The 3pπ level of ClC²²⁺ at R = 0.2 bohr

An electron in ℝ³ has H = −½Δ − 17/r_A − 6/r_B in atomic units, with A and B fixed 0.2 apart. In ξ = (r_A+r_B)/0.2 and η = (r_B−r_A)/0.2, 3pπ has axial angular momentum m = 1, one node in ξ and no node in η. We enclose the 3pπ eigenvalue E.

Bounds are rounded outwards (lower ones down, upper ones up). Gaps and percentages come from the printed numbers, unless stated otherwise.

At R = 0 the level is the 3p state of charge 23, at −529/18. At large R, 3pπ becomes A's n = 3 parabolic state with n₁ = 1, n₂ = 0, at −289/18.

With E = −50p², 2r_Ar_B(H−E) splits into
X = −∂(ξ²−1)∂ + 1/(ξ²−1) + p²(ξ²−1) − 4.6ξ on ξ > 1 and Y = −∂(1−η²)∂ + 1/(1−η²) + p²(1−η²) − 2.2η on |η| < 1.
Let α be X's second eigenvalue, and β Y's lowest. Both grow with p, and they cancel at the p of 3pπ. So any p and λ with α ≥ λ ≥ −β prove E ≥ −50p², and the reverse inequalities prove the reverse.

For a lower bound take p = 0.735 and λ = −2.15, and put ν = 4.6/2p = 460/147 and x = 1.47(ξ−1). Expand in Laguerre functions, f = √x e^(−x/2) Σ cₖLₖ⁽¹⁾(x), whose squared norms go as the binomials C(k+1,1). X is the diagonal 2.94(k+1) − ν(ν−1) − 4.6, plus D†D with D = x d/dx + x/2 − 313/147, minus 0.735/(x+2.94). D†D is a sum of squares that link neighbouring k. The last term is −1/4 plus more squares, since f²x/(x+2.94) is the minimum of (f−d)² + xd²/2.94 over a second series d with coefficients dₖ. Dropping the squares that reach k ≥ 3 can only lower X + 2.15. It leaves a diagonal tail ≥ 2.39 and this form, exact in the proof and rounded here:
−6.423c₀² − 6.966c₁² − 1.629c₂² + (1.629c₀ + 2c₁)² + 2(0.6293c₁ + 3c₂)² + 0.25(c₀ − d₀)² + 0.5(c₁ − d₁)² + 0.75(c₂ − d₂)² + 0.1701(d₀ − d₁)² + 0.5102(d₁ − d₂)².
Gaussian elimination, here and below on the exact form, gives the pivots 0.420 (d₀), −3.67 (c₀), 1.11 (d₁), 0.909 (c₁), 0.946 (d₂), 1.29 (c₂). Each negative one counts an eigenvalue under λ, and with one negative pivot, α ≥ −2.15.

On series Σ (2l+1)uₗPₗ⁽¹⁾(η) of associated Legendre functions, Y − 2.15 has the form Σ C(l+1,2)[(2l+1)(l²+l−4.35)uₗ² + 2.2(l+2)(uₗ−uₗ₊₁)² + 0.540225(l+2)(l+3)(uₗ−uₗ₊₂)²/(2l+3)]. Dropping the squares that reach l ≥ 5 leaves a tail ≥ 25.65 and this symmetric 4×4 band matrix:
l | diagonal | to l+1 | to l+2 | pivot
1 | 0.8465 | −6.6 | −1.297 | 0.847
2 | 62.38 | −26.4 | −4.631 | 10.9
3 | 415.0 | −66 | – | 291
4 | 1479 | – | – | 1454
With no negative pivot, β ≥ 2.15 and E ≥ −50(0.735)² ≥ −27.02.

For an upper bound keep every square, but set the coefficients with k ≥ 3 or l ≥ 5 to zero, which can only raise α and β. At p = 0.73, λ = −2.2 and ν = 230/73, X + 2.2 gives
−6.506c₀² − 7.172c₁² − 1.998c₂² + (1.651c₀ + 2c₁)² + 2(0.6507c₁ + 3c₂)² + 3(−0.3493c₂)² + 0.25(c₀ − d₀)² + 0.5(c₁ − d₁)² + 0.75(c₂ − d₂)² + 0.1712(d₀ − d₁)² + 0.5137(d₁ − d₂)² + 1.027d₂²,
with pivots 0.421 (d₀), −3.68 (c₀), 1.12 (d₁), 0.824 (c₁), 1.97 (d₂), −1.53 (c₂), so α < −2.2. Y − 2.2 gives Σ C(l+1,2)[(2l+1)(l²+l−4.4)uₗ² + 2.2(l+2)(uₗ−uₗ₊₁)² + 0.5329(l+2)(l+3)(uₗ−uₗ₊₂)²/(2l+3)], which is about −0.58 at (u₁, u₂, u₃, u₄) = (8, 1, 0, 0). So β < 2.2 and E < −26.64.

Keeping N Laguerre and L Legendre terms, and tuning p, gives these bounds on E. The spreads are the distances between the two bounds on α, and on β, at the true p.
N | L | α spread | β spread | lower | upper | gap/(−E) | time
0 | 0 | – | – | −50.3 | none | – | 8 ms
3 | 2 | 0.008 | 0.6 | −28.9 | −26.7 | 8.2% | 10 ms
3 | 4 | 0.008 | 0.0004 | −26.826 | −26.797 | 0.11% | 7 ms
4 | 4 | 0.0007 | 0.0004 | −26.8172 | −26.8134 | 0.014% | 8 ms
5 | 6 | 0.0001 | 2×10⁻⁸ | −26.81506 | −26.81470 | 0.0013% | 10 ms
6 | 6 | 2×10⁻⁵ | 2×10⁻⁸ | −26.814940 | −26.814874 | 0.00025% | 10 ms
8 | 6 | 1×10⁻⁶ | 2×10⁻⁸ | −26.8149132 | −26.8149095 | 1.4×10⁻⁵% | 7 ms
10 | 6 | 9×10⁻⁸ | 2×10⁻⁸ | −26.81491175 | −26.81491137 | 1.4×10⁻⁶% | 10 ms
The first row, with no squares, solves 8p + 2.3/p − 5.29/p² = 5.05. With long cuts but one whole group of squares omitted, the bound is −37.0 without D†D (38% too low), −34.2 without 2.2(1−η) (28% too low), −28.4 without p²(1−η²) (5.9% too low) and −27.16 without the differences of the dₖ (1.3% too low).

Uncertified, the eigenfunctions of X and Y for 3pπ have ⟨ξ⟩ = 3.226, ⟨ξ²⟩ = 15.39, ⟨η⟩ = 0.217 and ⟨η²⟩ = 0.229. So ⟨1/r_A⟩ = 10(3.226 + 0.217)/(15.39 − 0.229) = 2.27, ⟨1/r_B⟩ = 10(3.226 − 0.217)/(15.39 − 0.229) = 1.98. Their unrounded values give ⟨−½Δ⟩ = 23.7 and, by the virial theorem, dE/dR = 15.

Going through the united atom's n = 3 shell, cuts that reach a gap of 0.01% before rounding give:
level | ξ, η nodes | p | N | L | E
3sσ | 2, 0 | 0.70 | 6 | 5 | [−24.785, −24.783]
3pσ | 1, 1 | 0.79 | 4 | 5 | [−31.475, −31.471]
3pπ | 1, 0 | 0.73 | 5 | 4 | [−26.817, −26.814]
3dσ | 0, 2 | 0.79 | 3 | 6 | [−31.330, −31.327]
3dπ | 0, 1 | 0.77 | 4 | 5 | [−29.860, −29.858]
3dδ | 0, 0 | 0.75 | 2 | 4 | [−28.163, −28.159]
This proves 3pσ < 3dσ < 3dπ < 3dδ < 3pπ < 3sσ.